An interlayer exciton above a metal gate in a magnetic field

The carriers' planes are d = 0.25 apart, and the nearer is 2 from the gate, so v = 1/√(r² + 0.0625) − 1/√(r² + 18.0625). In excitonic units the relative motion in the continuum plane has H = −½∇² + V, with V = −v + 0.005r² for equal masses and zero pseudomomentum in a field B = 0.2. Enclose E, the lowest level with angular momentum m = 0.

Bounds are rounded outwards (lower ones down, upper ones up), and coefficients so as to raise the parabola. Gaps and percentages come from the printed numbers.

Near 0, v ≈ 64/17, and far out v ≈ 9/r³. Since V ≥ −1/r, the Coulomb level with no nodes, n = 1/2, gives E ≥ −1²/(2·0.5²) = −2. V is concave in r², so it lies below the parabola −1.073 + 0.3475r² that touches at r = 1.1. Its frequency is ω = √0.695, so E ≤ −1.073 + ω ≤ −0.239.

The positive function ψ = (r + 0.24)^(0.336) exp(−1.4028r) has
  Hψ/ψ = V − 0.98392392 + 0.0014/r + 1.1713408/(r + 0.24) + 0.111552/(r + 0.24)².
Interval arithmetic shows that this exceeds −0.767 everywhere, so by Barta's theorem E does too.
Some values, each from the unrounded v:
r | r·v | V | parabola | Hψ/ψ
0.03 | 0.112 | −3.74 | −1.07 | 1.20
0.09 | 0.318 | −3.53 | −1.07 | 0.0772
0.2 | 0.578 | −2.89 | −1.06 | −0.627
0.5 | 0.778 | −1.55 | −0.986 | −0.748
0.7 | 0.779 | −1.11 | −0.903 | −0.720
0.9 | 0.756 | −0.836 | −0.792 | −0.705
1 | 0.741 | −0.736 | −0.726 | −0.701
2 | 0.566 | −0.263 | 0.317 | −0.701
5 | 0.237 | 0.0776 | 7.61 | −0.678

Temple's E ≥ ⟨H⟩ − variance/(ρ − ⟨H⟩) needs a floor ρ under all but one level of m = 0. Counting nodes in a staircase below V gives ρ = 0.094. The trial φ = (1 + 1.9r)exp(−1.9r) has Hφ = (3.61 − 3.4295r)exp(−1.9r) + Vφ, so ⟨H⟩ ≈ 0.6017 − 1.2871 + 0.0046 = −0.6808, the first term being kinetic, with variance 0.0109. Subtracting 0.0109/0.775 gives E ≥ −0.695.

Lehmann's and Ritz's bounds from (1 + αr)exp(−αr), with a geometric sequence of α chosen afresh in each row. The moments (uncertified) are Ritz's, and the variance is that of the mixture with the highest Temple bound. Gaps are relative to the last ⟨v⟩.
functions | first α | ratio | ⟨r⟩ | ⟨v⟩ | variance | lower | upper | gap/⟨v⟩ | seconds, given the α
1 | 1.9 | – | 0.819 | 1.29 | 0.011 | −0.695 | −0.680 | 0.012 | 0.03
2 | 1.4 | 1.5 | 0.894 | 1.21 | 0.0038 | −0.6915 | −0.6874 | 0.0034 | 0.03
3 | 1.7 | 2 | 0.881 | 1.22 | 0.0015 | −0.6887 | −0.6872 | 0.0012 | 0.04
5 | 0.9 | 2 | 0.900 | 1.21 | 0.0013 | −0.68793 | −0.68767 | 2.1e-4 | 0.05
8 | 1 | 1.5 | 0.901 | 1.21 | 5.9e-8 | −0.687870973 | −0.687870906 | 5.5e-8 | 0.06

So −0.687870973 ≤ E ≤ −0.687870906. Half of the variance comes from r < 1.6 with one function, and from r < 0.86 with 8. Relative to ⟨v⟩, the earlier lower bounds fall short of the best upper one by 108% (Coulomb) and 6.5% (Barta).

Varying B:
B | parabola | lower | upper
0.07 | −0.244 | −0.6930 | −0.6929
0.14 | −0.242 | −0.6909 | −0.6908
0.2 | −0.239 | −0.6879 | −0.6878
0.28 | −0.233 | −0.6825 | −0.6824
0.56 | −0.201 | −0.6512 | −0.6511